A few dressed operators in place of all of T1 and T2: 9 electrons in 7 orbitals of the radical [O]CO with its O3–H6 bond stretched to 1.80 Å

The radical CH₃O₂ (SMILES [O]CO, with its heavy atoms numbered from the left), with its O3–H6 bond stretched from 0.97 to 1.80 Å. Its heavy atoms lie in the xy plane. Bond lengths in Å: C–O3 1.40. We keep 9 electrons in 7 localized ROHF/cc-pVDZ orbitals of the doublet, and freeze the other 16. Filled in the mean field: 1 = σ(C–O3), 2 = p(O1), 3 = pz(O3), 4 = σ(O3–H6). Half filled: 5 = pz(O1). Empty: 6 = σ*(O3–H6), 7 = σ*(C–O3).

H = Σ h_pq E_pq + ½ Σ (pq|rs)(E_pq E_rs − δ_qr E_ps), where E_pq = a_p†a_q + b_p†b_q, and a and b annihilate up and down electrons. Our bounds are for this finite model, defined by these rounded integrals, with h_pq = h_qp, (pq|rs) = (qp|rs) = (rs|pq) and all others zero. Repulsion integrals under 8 were replaced by their mean field. All energies are in millihartree.
h11 = −4925, h22 = −3503, h33 = −4237, h44 = −3640, h55 = −3377, h66 = −3152, h77 = −3507, h12 = 11, h14 = −87, h16 = −33, h17 = 452, h24 = 3, h26 = −31, h27 = −65, h35 = 6, h46 = −861, h47 = −23, h67 = −48
(11|11) = 850, (11|22) = 299, (11|33) = 655, (11|44) = 490, (11|55) = 291, (11|66) = 429, (11|77) = 693, (22|22) = 761, (22|33) = 235, (22|44) = 230, (22|55) = 668, (22|66) = 218, (22|77) = 344, (33|33) = 772, (33|44) = 517, (33|55) = 232, (33|66) = 462, (33|77) = 543, (44|44) = 524, (44|55) = 220, (44|66) = 508, (44|77) = 414, (55|55) = 721, (55|66) = 208, (55|77) = 335, (66|66) = 550, (66|77) = 368, (77|77) = 653
(13|13) = 62, (14|14) = 38, (16|16) = 23, (17|17) = 171, (25|25) = 35, (27|27) = 27, (34|34) = 24, (36|36) = 18, (37|37) = 25, (46|46) = 196, (47|47) = 17, (67|67) = 14
(11|12) = −17, (11|17) = −101, (11|27) = 54, (11|35) = 11, (11|46) = 189, (11|47) = −14, (11|67) = 16, (22|17) = 45, (22|24) = −11, (22|26) = 24, (22|27) = −85, (22|35) = −23, (22|46) = 15, (33|12) = −23, (33|14) = 12, (33|17) = −166, (33|27) = 42, (33|35) = 21, (33|46) = 207, (33|47) = 12, (33|67) = 26, (44|12) = −13, (44|14) = 28, (44|16) = 17, (44|17) = −99, (44|26) = −10, (44|27) = 26, (44|35) = 11, (44|46) = 70, (44|47) = 10, (44|67) = 9, (55|17) = 46, (55|24) = −10, (55|26) = 21, (55|27) = −70, (55|35) = −26, (55|46) = 18, (66|12) = −12, (66|14) = 22, (66|16) = 13, (66|17) = −92, (66|26) = −11, (66|27) = 20, (66|35) = 10, (66|47) = 13, (66|67) = 9, (77|14) = −15, (77|17) = −18, (77|27) = 42, (77|46) = 147, (77|47) = −15, (77|67) = 15
(12|17) = 23, (12|46) = −11, (13|34) = 9, (13|37) = −31, (14|16) = 29, (14|17) = −16, (14|47) = −12, (14|67) = −17, (16|47) = −13, (16|67) = −15, (17|35) = −9, (17|46) = −72, (17|47) = −19, (17|67) = −11, (24|46) = −8, (27|46) = 18, (34|36) = 20, (35|46) = 8, (46|67) = 14, (47|67) = 13

Can we bound the energy E of the lowest doublet to within 0.4 with a few well-chosen sums of cubic operators? The variational 2-RDM (two-electron reduced density matrix) lower bound, or bootstrap, is a semidefinite program. Its unknowns are the one- and two-body moments (expectation values), and it minimizes ⟨H⟩ under conditions that the true state meets. The moments that it finds, the minimizer, need not be those of any state. They can be taken real, and averaged over spin rotations and the changes of orbitals' signs that leave H unchanged. For an open shell, averaging over rotations makes the program smaller but the bound weaker. We start with the sum rules ⟨N⟩ = 9, ⟨E_pq N⟩ = 9⟨E_pq⟩ and ⟨S²⟩ = ¾, and with ⟨O†O⟩ ≥ 0 for every O that removes two electrons (the P condition), adds two (Q) or moves one (G). The three-index conditions T1 and T2 are large, so we impose them only on a few chosen operators, such as eigenvectors of their matrices at the current minimizer. Each can give a separate inequality, or a row of a small matrix, which covers their combinations too. At each step we try further conditions, shortlist them by their results, and from that list keep the cheapest that meets the target, or else the cheapest that gains at least two thirds as much as the best.

For orbital 1, say, α1 = a1†a1, β1 = b1†b1, α1′ = 1 − α1, n1 = E11, m1 = 2 − n1, q1 = n1 − 1, S1 is its spin, and z1, s1 and d1 project on zero, single and double occupation. A configuration lists the number of electrons in each orbital. The upper bound comes from a truncated configuration-interaction (CI) trial state, here multireference CISD (up to two electrons moved from 2222100 or 2220120), at −20926.177. Its main configurations, with their weights rounded down, are 2222100 88.2%, 2220120 10.2%, 0222102 0.49%, 2221110 0.43%, 1221111 0.28%, 0220122 0.06%. We build several such states with the help of full CI, which is affordable here, and pick one with a small error. Full CI also guides the search, by showing how much is left to gain. Numbers are computed in floating point unless they are called proved. Proved bounds are rounded outwards. Unproved energies and gains can be off by 1 in their last digit, as we round them so that they add up. Working uses the printed numbers, an expectation value given without working uses the unrounded moments, and a 0 may be a small number rounded.

Step 1. P, Q and G give −20930.730, which leaves a gap of 4.553. We show a few of the moments, rounded, in units of 10⁻⁴. We mostly pick ones that differ a lot from the trial state's, or that a test below depends on.
moment | meaning | trial state | minimizer
d7 | σ*(C–O3) doubly occupied | 62 | 86
m2 | holes in p(O1) | 9 | 154
q5 | excess electrons in pz(O1) | 1 | 127
s5 | pz(O1) singly occupied | 9999 | 9873
E71² | a pair from σ(C–O3) to σ*(C–O3) | −1486 | −1616
E41E76 | electrons from σ(C–O3) to σ(O3–H6) and from σ*(O3–H6) to σ*(C–O3) | 363 | 534
E61E74 | electrons from σ(C–O3) to σ*(O3–H6) and from σ(O3–H6) to σ*(C–O3) | 35 | 273
Against the trial state, the minimizer changes the terms of H that move no electrons by +6.25. Among the others, it saves most on moving two electrons from σ(C–O3) and σ(O3–H6) to σ*(O3–H6) and σ*(C–O3) (−3.08), then a pair from σ(C–O3) to σ*(C–O3) (−2.23), then two electrons from p(O1) and σ(O3–H6) to σ*(O3–H6) and σ*(C–O3) (−1.83).

Erdahl's T1 condition is ⟨O†O + OO†⟩ ≥ 0 for any sum O of products of three annihilators. The three-body terms cancel. T2 is like T1, but for products of a creator followed by two annihilators.
We count one eigenvector for each spin multiplet, and mark the quartets with a star. T1's lowest eigenvalues are −41, −33, −26, −25, −24, −23, −21, −16, −16*, −14, −11. T2's lowest eigenvalues are −85, −74, −68, −62, −58, −51, −51, −49, −49, −46, −44. The lowest eigenvector of T2 begins 0.35 a4†a6b4 + 0.31 a6†a6b4 + 0.31 a4†b6a6 + 0.28 a4†b4a4 + 0.27 b6†b6b4. These terms carry 47% of its weight, and on their own give ⟨O†O + OO†⟩ = 415, so the small terms are what makes it negative.

To find the numbered tests, we scan thousands of simple three-index inequalities at the minimizer, and pick a few that it breaks, favouring short ones with a large estimated gain.

(1) This tests the amplitude for moving two electrons from σ(C–O3) and σ*(O3–H6) to σ(O3–H6) and σ*(C–O3) with the T2 operators u = b7†a1a7, v = b7†a2a7 and w = b6†a4a7, writing (u,v) for ⟨u†v + vu†⟩.
(u,u) = ⟨α1α7β7′ + α1′α7′β7⟩ = ⟨½ n7 − d7 + ⅔ S1·S7⟩ = ½(199) − 86 + ⅔(−17) ≈ 2.2
(v,v) = ⟨α2α7β7′ + α2′α7′β7⟩ = ⟨½ n7 − d7 + ⅔ S2·S7⟩ = ½(199) − 86 + ⅔(−17) ≈ 2.2
(w,w) = ⟨α4β6′α7 + α4′β6α7′⟩ = ⟨½ n7 + ¼ m4n6 − ¼ m4n7 − ¼ n6n7 + ⅓ S4·S6 + ⅓ S4·S7 + ⅓ S6·S7⟩ = ½(199) + ¼(4279) − ¼(117) − ¼(164) + ⅓(−55) + ⅓(11) + ⅓(−26) ≈ 1076
(u,v) = ⟨a2†a1α7 − a2†a1β7⟩ = ⟨−⅙ E21n7 − ⅓ E71E27⟩ = −⅙(21) − ⅓(−46) ≈ 11.8
(u,w) = ⟨−a4†b7†b6a1⟩ = ⟨−⅓ E41E76 − ⅙ E71E46⟩ = −⅓(534) − ⅙(−428) ≈ −107
(v,w) = ⟨−a4†b7†b6a2⟩ = ⟨−⅓ E42E76 − ⅙ E72E46⟩ = −⅓(−188) − ⅙(343) = 5.5
For O = 11u − 7v + w, (O,O) = 121(2.2) + 49(2.2) + 1076 − 154(11.8) + 22(−107) − 14(5.5) ≈ −2798, which is impossible. The trial state gives 1014.

T2′ extends T2 by letting each of its two squares add its own single annihilators, on any of the same orbitals, to O. Three sets in braces give the orbitals for each of O's three factors. Eigenvectors halfway to the trial state are taken at the mean of its moments and the minimizer's.
A condition's cost is its number of Lagrange multipliers: one for an equation or inequality, and r(r + 1)/2 for each spin block with r rows, which makes 3724 for P, Q and G. Its gain is the rise in the bound when we add it and solve again.
To search for good orbitals for a type of condition, we estimate the gains of many choices, solve with up to three of the most promising, and list the best. Other candidates may just take the orbitals of a numbered test. In all we solve with 12 conditions, and list 11.
condition | cost | gain
lowest T1 eigenvector | 1 | 0.256
(1) with any coefficients | 6 | 0.477
9 lowest T1 eigenvectors as separate inequalities | 9 | 0.463
9 lowest T2 eigenvectors as separate inequalities | 9 | 0.530
18 lowest T2 eigenvectors as separate inequalities | 18 | 0.697
9 lowest T1 eigenvectors as one matrix | 37 | 0.733
9 lowest T1 eigenvectors halfway to the trial state as one matrix | 45 | 1.093
9 lowest T2 eigenvectors as one matrix | 45 | 0.908
9 lowest T2 eigenvectors halfway to the trial state as one matrix | 45 | 1.161
T1 on {1,2}{1,7}{1,2,6} | 101 | 0.454
T2′ on the commutators [H, a_p] | 231 | 0.003
We keep the 9 lowest T2 eigenvectors halfway to the trial state as one matrix, and the gap falls to 3.392.

Step 2.
moment | meaning | trial state | minimizer
d7 | σ*(C–O3) doubly occupied | 62 | 79
S4·S5 | spin correlation of σ(O3–H6) and pz(O1) | 0 | −292
S5·S6 | spin correlation of pz(O1) and σ*(O3–H6) | 0 | 251
E61E74 | electrons from σ(C–O3) to σ*(O3–H6) and from σ(O3–H6) to σ*(C–O3) | 35 | 207
E71E27 | electrons from σ(C–O3) to σ*(C–O3) and from σ*(C–O3) to p(O1) | −23 | −47

T1's lowest eigenvalues are −234, −35, −29, −28, −26, −20, −18, −15, −14*, −13, −11. T2's lowest eigenvalues are −292, −258, −154*, −59, −54, −51, −46, −45, −45, −42, −39. The lowest eigenvector of T2 begins 0.80 a6†b6a5 − 0.41 a6†a6b5 + 0.40 b6†b6b5 − 0.08 a5†b5a5 + 0.07 a7†b7a5. These terms carry 98% of its weight, and on their own give ⟨O†O + OO†⟩ = −235.

(2) This tests the amplitude for moving an electron from σ(C–O3) to p(O1) with the T2 operators u = b7†a1a7 and v = b7†a2a7.
(u,u) = ⟨α1α7β7′ + α1′α7′β7⟩ = ⟨½ n7 − d7 + ⅔ S1·S7⟩ = ½(191) − 79 + ⅔(−17) ≈ 5.2
(v,v) = ⟨α2α7β7′ + α2′α7′β7⟩ = ⟨½ n7 − d7 + ⅔ S2·S7⟩ = ½(191) − 79 + ⅔(−18) = 4.5
(u,v) = ⟨a2†a1α7 − a2†a1β7⟩ = ⟨−⅙ E21n7 − ⅓ E71E27⟩ = −⅙(14) − ⅓(−47) ≈ 13.3
For O = u − v, (O,O) = 5.2 + 4.5 − 2(13.3) = −16.9, which is impossible. The trial state gives 18.7.

We solve with 12 conditions, and list 10.
condition | cost | gain
lowest T1 eigenvector | 1 | 0.005
lowest T2 eigenvector | 1 | 0.004
(2) with any coefficients | 3 | 0.086
9 lowest T1 eigenvectors as separate inequalities | 9 | 0.138
9 lowest T2 eigenvectors as separate inequalities | 9 | 0.228
9 lowest T1 eigenvectors as one matrix | 37 | 0.506
9 lowest T2 eigenvectors as one matrix | 37 | 0.347
T1 on {7}{1,2,4}{1,2,4,7} | 84 | 0.199
18 lowest T1 eigenvectors as one matrix | 139 | 0.794
9 lowest T2 eigenvectors in one matrix with those kept | 154 | 0.528
We keep the 18 lowest T1 eigenvectors as one matrix, and the gap falls to 2.598.

Step 3.
moment | meaning | trial state | minimizer
d7 | σ*(C–O3) doubly occupied | 62 | 75
m2 | holes in p(O1) | 9 | 96
s5 | pz(O1) singly occupied | 9999 | 9918
S6·S7 | spin correlation of σ*(O3–H6) and σ*(C–O3) | −19 | −29
E71E64 | electrons from σ(C–O3) to σ*(C–O3) and from σ(O3–H6) to σ*(O3–H6) | 872 | 999

T1's lowest eigenvalues are −61, −26, −19, −16, −13*, −12, −8.2, −6.7, −5.2, −4.3, −4.0. T2's lowest eigenvalues are −95, −71, −39, −36, −34, −33, −30*, −29, −28, −26, −25. The lowest eigenvector of T2 begins 0.73 a6†b6a5 − 0.37 a6†a6b5 + 0.36 b6†b6b5 + 0.17 a7†b7a5 − 0.16 a6†b7a5. These terms carry 85% of its weight, and on their own give ⟨O†O + OO†⟩ = 11.

(3) This tests the spins and occupations of σ(C–O3), σ*(O3–H6) and σ*(C–O3) with the T2 operators u = b7†a6a7 and v = b1†a1a6.
(u,u) = ⟨α6α7β7′ + α6′α7′β7⟩ = ⟨½ n7 − d7 + ⅔ S6·S7⟩ = ½(185) − 75 + ⅔(−29) ≈ −1.8, which is already impossible
(v,v) = ⟨α1β1′α6 + α1′β1α6′⟩ = ⟨½ m1 − z1 + ⅔ S1·S6⟩ = ½(159) − 62 + ⅔(16) ≈ 28.2
(u,v) = ⟨a1†b7†b1a7⟩ = ⟨−⅔ S1·S7⟩ = −⅔(−17) ≈ 11.3
For O = 2u − v, (O,O) = 4(−1.8) + 28.2 − 4(11.3) = −24.2, which is impossible. The trial state gives 12.

We solve with 12 conditions, and list 10.
condition | cost | gain
lowest T2 eigenvector | 1 | 0.002
(3) with any coefficients | 3 | 0.059
9 lowest T1 eigenvectors as separate inequalities | 9 | 0.056
9 lowest T2 eigenvectors as separate inequalities | 9 | 0.165
9 lowest T1 eigenvectors as one matrix | 37 | 0.142
9 lowest T1 eigenvectors halfway to the trial state as one matrix | 37 | 0.226
9 lowest T2 eigenvectors as one matrix | 37 | 0.188
9 lowest T2 eigenvectors in one matrix with those kept | 154 | 0.295
T2 on {1,6,7}†{1,7}{6,7} | 276 | 0.138
9 lowest T1 eigenvectors in one matrix with those kept | 306 | 0.312
We keep the 9 lowest T1 eigenvectors halfway to the trial state as one matrix, and the gap falls to 2.372.

Step 4.
moment | meaning | trial state | minimizer
q5 | excess electrons in pz(O1) | 1 | 97
s5 | pz(O1) singly occupied | 9999 | 9902
z1 | σ(C–O3) empty | 57 | 62
S1·S4 | spin correlation of σ(C–O3) and σ(O3–H6) | −17 | −23
E71E64 | electrons from σ(C–O3) to σ*(C–O3) and from σ(O3–H6) to σ*(O3–H6) | 872 | 963
Against the trial state, the minimizer changes the terms of H that move no electrons by +3.64. Among the others, it saves most on moving two electrons from σ(C–O3) and σ(O3–H6) to σ*(O3–H6) and σ*(C–O3) (−1.53), then two electrons from p(O1) and σ(O3–H6) to σ*(O3–H6) and σ*(C–O3) (−0.99), then an electron from σ(O3–H6) to σ*(O3–H6) (−0.99).

T1's lowest eigenvalues are −12, −7.8, −7.6, −6.1, −5.1, −5.0, −4.0, −3.3, −3.0*, −2.1, −1.5*. T2's lowest eigenvalues are −30, −28, −26, −24, −20, −20, −19, −19, −18, −18, −17. The lowest eigenvector of T2 begins 0.51 a4†a6b4 − 0.39 a6†b6a4 + 0.33 a6†b6a6 − 0.31 b6†b6b4 − 0.28 a4†b6a4. These terms carry 70% of its weight, and on their own give ⟨O†O + OO†⟩ = 686.

(4) This tests the spins and occupations of σ(C–O3), σ(O3–H6) and σ*(C–O3) with the T2 operators u = b1†a1a4 and v = b7†a4a7.
(u,u) = ⟨α1β1′α4 + α1′β1α4′⟩ = ⟨½ m1 − z1 + ⅔ S1·S4⟩ = ½(155) − 62 + ⅔(−23) ≈ 0.2
(v,v) = ⟨α4α7β7′ + α4′α7′β7⟩ = ⟨½ n7 − d7 + ⅔ S4·S7⟩ = ½(190) − 76 + ⅔(9) = 25
(u,v) = ⟨a1†b7†b1a7⟩ = ⟨−⅔ S1·S7⟩ = −⅔(−16) ≈ 10.7
For O = 2u − v, (O,O) = 4(0.2) + 25 − 4(10.7) = −17, which is impossible. The trial state gives 6.1.

We solve with 12 conditions, and list 10.
condition | cost | gain
lowest T1 eigenvector | 1 | 0.001
lowest T2 eigenvector | 1 | 0.146
(4) with any coefficients | 3 | 0.043
9 lowest T1 eigenvectors as separate inequalities | 9 | 0.036
9 lowest T2 eigenvectors as separate inequalities | 9 | 0.262
9 lowest T1 eigenvectors as one matrix | 37 | 0.067
9 lowest T2 eigenvectors as one matrix | 45 | 0.421
9 lowest T2 eigenvectors in one matrix with those kept | 171 | 0.556
T2 on {6,7}†{1,2}{6,7} | 172 | 0.102
9 lowest T1 eigenvectors in one matrix with those kept | 538 | 0.243
We keep the 9 lowest T2 eigenvectors as one matrix, and the gap falls to 1.951.

Step 5.
moment | meaning | trial state | minimizer
S1·S5 | spin correlation of σ(C–O3) and pz(O1) | 0 | −21
S5·S6 | spin correlation of pz(O1) and σ*(O3–H6) | 0 | 51
S5·S7 | spin correlation of pz(O1) and σ*(C–O3) | 0 | −50
E64 | an electron from σ(O3–H6) to σ*(O3–H6) | −571 | −544
E61E74 | electrons from σ(C–O3) to σ*(O3–H6) and from σ(O3–H6) to σ*(C–O3) | 35 | 132

T1's lowest eigenvalues are −79, −24, −19, −17*, −10, −7.7, −6.8, −4.0, −3.4, −3.3, −2.8. T2's lowest eigenvalues are −105, −86, −56, −48, −41, −39*, −37, −26*, −21, −21, −19. The lowest eigenvector of T2 begins 0.70 a6†b6a5 − 0.35 a6†a6b5 + 0.34 b6†b6b5 + 0.30 a7†b7a5 + 0.18 a6†b7a5. These terms carry 85% of its weight, and on their own give ⟨O†O + OO†⟩ = −20.

(5) This tests a diagonal element of T2 on σ(C–O3), pz(O1) and σ*(C–O3), with u = b5†a1a7.
(u,u) = ⟨α1β5′α7 + α1′β5α7′⟩ = ⟨¼ m1 + ¼ n7 + ¼ m1q5 − ¼ m1n7 − ¼ q5n7 + ⅓ S1·S5 + ⅓ S1·S7 + ⅓ S5·S7⟩ = ¼(152) + ¼(179) + ¼(−6) − ¼(280) − ¼(10) + ⅓(−21) + ⅓(−15) + ⅓(−50) ≈ −19.9, which is impossible. The trial state gives 8.

We solve with 11 conditions, and list 10.
condition | cost | gain
lowest T1 eigenvector | 1 | 0.005
lowest T2 eigenvector | 1 | 0.004
T2 on {5}†{1}{7} | 4 | 0.003
9 lowest T1 eigenvectors as separate inequalities | 9 | 0.027
9 lowest T2 eigenvectors as separate inequalities | 9 | 0.010
9 lowest T2 eigenvectors as one matrix | 31 | 0.010
9 lowest T1 eigenvectors as one matrix | 37 | 0.088
T1 on {5}{4,7}{1,4,6} | 81 | 0.005
9 lowest T2 eigenvectors in one matrix with those kept | 328 | 0.171
9 lowest T1 eigenvectors in one matrix with those kept | 538 | 0.231
We keep the 9 lowest T2 eigenvectors in one matrix with those kept, and the gap falls to 1.780.

Step 6.
moment | meaning | trial state | minimizer
m2 | holes in p(O1) | 9 | 64
s5 | pz(O1) singly occupied | 9999 | 9949
z1 | σ(C–O3) empty | 57 | 62
S1·S5 | spin correlation of σ(C–O3) and pz(O1) | 0 | −27
E61E74 | electrons from σ(C–O3) to σ*(O3–H6) and from σ(O3–H6) to σ*(C–O3) | 35 | 119

T1's lowest eigenvalues are −29, −8.3, −7.5, −5.8, −4.9, −4.6*, −3.7, −2.9, −2.8, −2.0, −1.9. T2's lowest eigenvalues are −38, −35, −26, −22*, −17, −16, −15*, −15, −15, −13, −12. The lowest eigenvector of T2 begins 0.71 b5†b6b4 + 0.44 a5†a6b4 + 0.27 a5†b6a4 − 0.22 a4†a5b4 + 0.14 a4†b4a3. These terms carry 84% of its weight, and on their own give ⟨O†O + OO†⟩ = −2.

(6) This tests the spins and occupations of σ(C–O3), σ(O3–H6) and pz(O1) with the T2 operators u = b1†a1a5, v = b4†a4a5 and w = b7†a5a7.
(u,u) = ⟨α1β1′α5 + α1′β1α5′⟩ = ⟨½ m1 − z1 + ⅔ S1·S5⟩ = ½(151) − 62 + ⅔(−27) = −4.5, which is already impossible
(v,v) = ⟨α4β4′α5 + α4′β4α5′⟩ = ⟨½ m4 − z4 + ⅔ S4·S5⟩ = ½(2184) − 1042 + ⅔(6) = 54
(w,w) = ⟨α5α7β7′ + α5′α7′β7⟩ = ⟨½ n7 − d7 + ⅔ S5·S7⟩ = ½(177) − 70 + ⅔(2) ≈ 19.8
(u,v) = ⟨−a1†b4†b1a4⟩ = ⟨⅔ S1·S4⟩ = ⅔(−22) ≈ −14.7
(u,w) = ⟨a1†b7†b1a7⟩ = ⟨−⅔ S1·S7⟩ = −⅔(−14) ≈ 9.3
(v,w) = ⟨a4†b7†b4a7⟩ = ⟨−⅔ S4·S7⟩ = −⅔(10) ≈ −6.7
For O = 3u + v − w, (O,O) = 9(−4.5) + 54 + 19.8 + 6(−14.7) − 6(9.3) − 2(−6.7) ≈ −97, which is impossible. The trial state gives 91.

We solve with 12 conditions, and list 10.
condition | cost | gain
lowest T2 eigenvector | 1 | 0.002
(6) with any coefficients | 6 | 0.000
9 lowest T1 eigenvectors as separate inequalities | 9 | 0.026
9 lowest T2 eigenvectors as separate inequalities | 9 | 0.032
8 lowest T1 eigenvectors halfway to the trial state as one matrix | 29 | 0.109
9 lowest T2 eigenvectors as one matrix | 31 | 0.033
9 lowest T1 eigenvectors as one matrix | 37 | 0.040
T1 on {1,4}{1,4,6}{2,6,7} | 281 | 0.012
9 lowest T1 eigenvectors in one matrix with those kept | 538 | 0.186
9 lowest T2 eigenvectors in one matrix with those kept | 538 | 0.108
We keep the 9 lowest T1 eigenvectors in one matrix with those kept, and the gap falls to 1.594.

We stop here, at our limit of six steps.

These six additions cost 1132, and fall short of the target. Leaving out each addition in turn would lose 0.000, 0.000, 0.000, 0.000, 0.130 and 0.186. For comparison, P, Q and G would leave 2.421 with all of T1 at a cost of 6958, or 0.156 with all of T2′ at a cost of 74781.

For the member of the multiplet with Sz = S, which S₊ annihilates, instead of the average over rotations, P, Q and G alone would cost 10675 and leave an energy gap of 4.116.

For the conditions that we kept, the Lagrange multipliers write H as a constant plus terms with nonnegative expectation values (a sum-of-squares certificate, too long to print). Rounding them and the trial state, checking in exact arithmetic and rounding the result outwards proves −20927.771 ≤ E ≤ −20926.177.
Evaluating the certificate in the trial state shows where the remaining gap is, rounded so as to add up: 0.046 in P, 0.252 in Q, 0.666 in G, 0.368 in step 5's addition and 0.262 in step 6's addition. The other conditions have under 0.001 each. Full CI gives −20926.236, so 0.059 of the gap is the trial state's own error.